Weighted clusters for the spin-1/2 XXZ model in a field on the square-kagome lattice, J = (1, 1), Δ = 0.5, h = 1.2

Spins 1/2 sit on the infinite square-kagome lattice (corner-sharing triangles around squares and octagons). Its 2D cell has six sites (A1, A2, B1 to B4), and B2(0,1) is B2 shifted by (0,1) cells. Each cell's twelve bonds form two symmetry classes:
class 1, J₁ = 1: A1–B1, A1–B2(0,1), A1–B3, A1–B4(0,1), A2–B1(−1,0), A2–B2(−1,0), A2–B3, A2–B4 (making a connected net)
class 2, J₂ = 1: B1–B2, B1–B3, B2–B4, B3–B4 (making squares)
H = Σ J (SˣᵢSˣⱼ + SʸᵢSʸⱼ + Δ SᶻᵢSᶻⱼ) − h Σ Sᶻᵢ counts each bond once, with Δ = 0.5, h = 1.2 and ħ = 1. Bound the ground-state energy per site, e.

Bounds are rounded outwards (lower ones down, upper ones up), and a tiny safety margin can shift even round values. Gaps and percentages come from the printed numbers.

Let t₁, t₂ be the means of ⟨SˣSˣ + SʸSʸ⟩ over each class, z₁, z₂ those of ⟨SᶻSᶻ⟩ over each class and m(A), m(B) those of ⟨Sᶻ⟩ over each letter's sites. Then e = (4/3)t₁ + (2/3)t₂ + (2/3)z₁ + (1/3)z₂ − 0.4 m(A) − 0.8 m(B). Let each bond take the field 0.3 |J| from an A site and 0.3 |J| from a B site. One bond splits by its total Sᶻ, with levels −0.625, 0.375, −0.175, 0.425. Term by term, e ≥ −2 × 0.625 = −1.2500.

Any state bounds e from above. These repeat a unit along the given cell vectors, perhaps with commuting or disjoint gates on top, so that interval arithmetic can evaluate them on the infinite lattice.
optimized unit | repeated by | e ≤
six unentangled spins | (1,0) (0,1) | −0.43 + 10⁻⁶
six spins with 12 commuting gates exp(−iθSᶻSᶻ), one a bond, in local axes | (1,0) (0,1) | −0.4733
one 12-site cluster | (1,1) (1,−1) | −0.5000
one 12-site cluster joined by three 4-site gates | (1,0) (0,2) | −0.5069

For Anderson's cluster bound, spread one cell's total couplings, 8 for t₁, 4 for t₂, 4 for z₁, 2 for z₂, −2.4 for m(A) and −4.8 for m(B), over the matching terms in a cluster, to make an operator W. Averaged over its symmetry copies, ⟨W⟩ = 6e in the ground state, so e ≥ λ/6 for its lowest eigenvalue λ. The weights can be tuned, and other terms added with weights that cancel over equivalent places, since neither changes that average. These are six of 50 clusters tried with tuned weights, each the best trade-off of bound and simplicity in its size range, except IV, picked as a weaker contrast:
I, B1 with its four neighbours: B1, B2, B3, A1, A2(1,0)
II, a class-1 bond with its five neighbours: A1, B1, B3, B2, A2(1,0), B2(0,1), B4(0,1)
III, a triangle with its six neighbours: A1, B1, B3, B2, B4, A2, A2(1,0), B2(0,1), B4(0,1)
IV, A1 with its four neighbours and four further sites: A1, B1, B3, B2(0,1), B4(0,1), B2, B4, B1(0,1), B3(0,1)
V, a triangle with its six neighbours and three further sites: A1, B1, B3, B2, B4, A1(0,−1), A2, A2(1,0), B2(0,1), B4(0,1), B1(0,−1), B3(0,−1)
VI, a triangle with its six neighbours and five further sites: A1, B1, B3, B2, B4, A1(0,−1), A2, A2(1,0), B2(0,1), B4(0,1), B1(−1,0), B3(1,0), B2(−1,0), B4(1,0)

The table has certified lower bounds on e, with the number of free weights in brackets. The gap is from a row's best bound to the best trial state's energy, relative to that energy's magnitude, 0.5069.
cluster | sites | bonds by class | equal weights | tuned weights | added pair terms | added three-site terms | gap | seconds
I | 5 | 4+2 | −0.6340 | −0.5809 (3) | none free | −0.5809 (4) | 15% | 0.2
II | 7 | 6+3 | −0.6072 | −0.5528 (19) | −0.5506 (25) | −0.5489 (70) | 8.3% | 0.6
III | 9 | 8+5 | −0.5961 | −0.5324 (15) | −0.5324 (19) | −0.5301 (67) | 4.6% | 2
IV | 9 | 4+8 | −0.6614 | −0.5638 (5) | none free | −0.5607 (10) | 11% | 0.9
V | 12 | 12+6 | −0.5646 | −0.5290 (10) | −0.5285 (14) | −0.5275 (51) | 4.1% | 7
VI | 14 | 14+7 | −0.5617 | −0.5258 (26) | −0.5253 (68) | not run | 3.6% | 34
On VI, tuned weights close 66% of the gap from −0.5617 and added pair terms 0.91%. The 7 sites of II beat the 9 of IV by 0.0118.

Number the sites of V from 1 to 12. Each row's terms share its weight evenly.
for | terms | equal weight | mean in a ground state of that W | tuned weight
t₁ | 1–2, 1–3, 4–6, 5–6 | 8/3 | −0.114 | 2.41
t₁ | 1–9, 1–10, 6–11, 6–12 | 8/3 | −0.267 | 2.08
t₁ | 2–8, 3–7, 4–8, 5–7 | 8/3 | −0.031 | 3.51
t₂ | 2–3, 4–5 | 4/3 | −0.202 | 1.18
t₂ | 2–4, 3–5 | 4/3 | −0.204 | 2.28
t₂ | 9–10, 11–12 | 4/3 | 0.110 | 0.54
z₁ | 1–2, 1–3, 4–6, 5–6 | 4/3 | −0.062 | 3.65
z₁ | 1–9, 1–10, 6–11, 6–12 | 4/3 | −0.139 | 0.16
z₁ | 2–8, 3–7, 4–8, 5–7 | 4/3 | 0.092 | 0.19
z₂ | 2–3, 4–5 | 2/3 | −0.040 | 1.53
z₂ | 2–4, 3–5 | 2/3 | −0.024 | 0.58
z₂ | 9–10, 11–12 | 2/3 | 0.140 | −0.11
m(A) | 1, 6 | −1.2 | −0.168 | −1.95
m(A) | 7, 8 | −1.2 | 0.474 | −0.45
m(B) | 2, 3, 4, 5 | −2.4 | 0.207 | −4.54
m(B) | 9, 10, 11, 12 | −2.4 | 0.390 | −0.26
Equal weights let t₁ be −0.267 on 1–9 but −0.031 on the equivalent 2–8. Tuning gives these two terms the weights 0.52 and 0.88, and both means become −0.138 in a mixture of the tuned W's lowest states. For total Sᶻ = 0, 1, 2, 3, 4, W's lowest levels are −3.1458, −3.1578, −3.1745, −3.1738, −3.1376, and no other sector goes below the least of them. With these rounded weights, interval Cholesky factorization proves W ≥ −3.1746, so e ≥ −0.5291. The table's −0.5290 comes from a separate certificate, with the weights tuned to seven decimals.

That optimum still tells apart operators that the lattice makes equivalent. Added terms equalize the set below, the best of up to four tried, using one of the four further free weights.
added terms | mean beforehand | weight
Sᶻ₁Sᶻ₄, Sᶻ₁Sᶻ₅, Sᶻ₂Sᶻ₆, Sᶻ₃Sᶻ₆ | 0.066 | 0.352
Sᶻ₂Sᶻ₇, Sᶻ₄Sᶻ₇, Sᶻ₃Sᶻ₈, Sᶻ₅Sᶻ₈ | 0.058 | −0.352
The 16 earlier weights are now 2.307, 2.168, 3.525, 1.239, 2.17, 0.591, 3.949, 0.198, −0.147, 1.528, 0.6, −0.128, −2.175, −0.225, −4.526, −0.274. With this rounding, W ≥ −3.1717, so e ≥ −0.5287, a gain of 0.0004. The table's −0.5285 comes from a separate certificate, with all 14 free weights tuned to seven decimals.

The best lower bound is the table's entry for VI with added pair terms, whose certificate isn't printed. So −0.5253 ≤ e ≤ −0.5069, which is 0.0769 to 0.0953 below the unentangled state's −0.43. Diagonalizing 12 sites with periods (1,1) (1,−1) gives an uncertified −0.5256, which the lower bound rules out for the infinite lattice.
uncertified mean | optimum of cluster VI | best trial state | difference × coefficient in e
t₁ | −0.1556 | −0.0408 | 0.1531
t₂ | −0.0593 | −0.3094 | −0.1667
z₁ | −0.0353 | 0.0031 | 0.0256
z₂ | 0.0259 | −0.1452 | −0.0570
m(A) | 0.1269 | 0.4553 | −0.1314
m(B) | 0.2658 | 0.0224 | 0.1947
The last column adds up to 0.0183, which differs from cluster VI's gap of 0.0184 owing to rounding.

Retuning cluster V, without added terms, at other values of h gives these bounds, beside some of its uncertified means:
h | e ≥ | m(A) | m(B)
0.45 | −0.4049 | 0.07 | 0.11
0.7 | −0.4370 | 0.09 | 0.18
0.95 | −0.4778 | 0.12 | 0.21
1.45 | −0.5914 | 0.27 | 0.25
1.7 | −0.6587 | 0.33 | 0.28
2.2 | −0.8501 | 0.50 | 0.50
Used as a trial state at another h, the original ground state has energy e + (−(1/3)m(A) − (2/3)m(B))(h − 1.2), which can't be below that row's bound. Since e ≤ −0.5069, h = 1.7 gives (1/3)m(A) + (2/3)m(B) ≤ (−0.6587 + 0.5069)/(−0.5) ≤ 0.304 and h = 0.7 gives (1/3)m(A) + (2/3)m(B) ≥ (−0.4370 + 0.5069)/0.5 ≥ 0.139.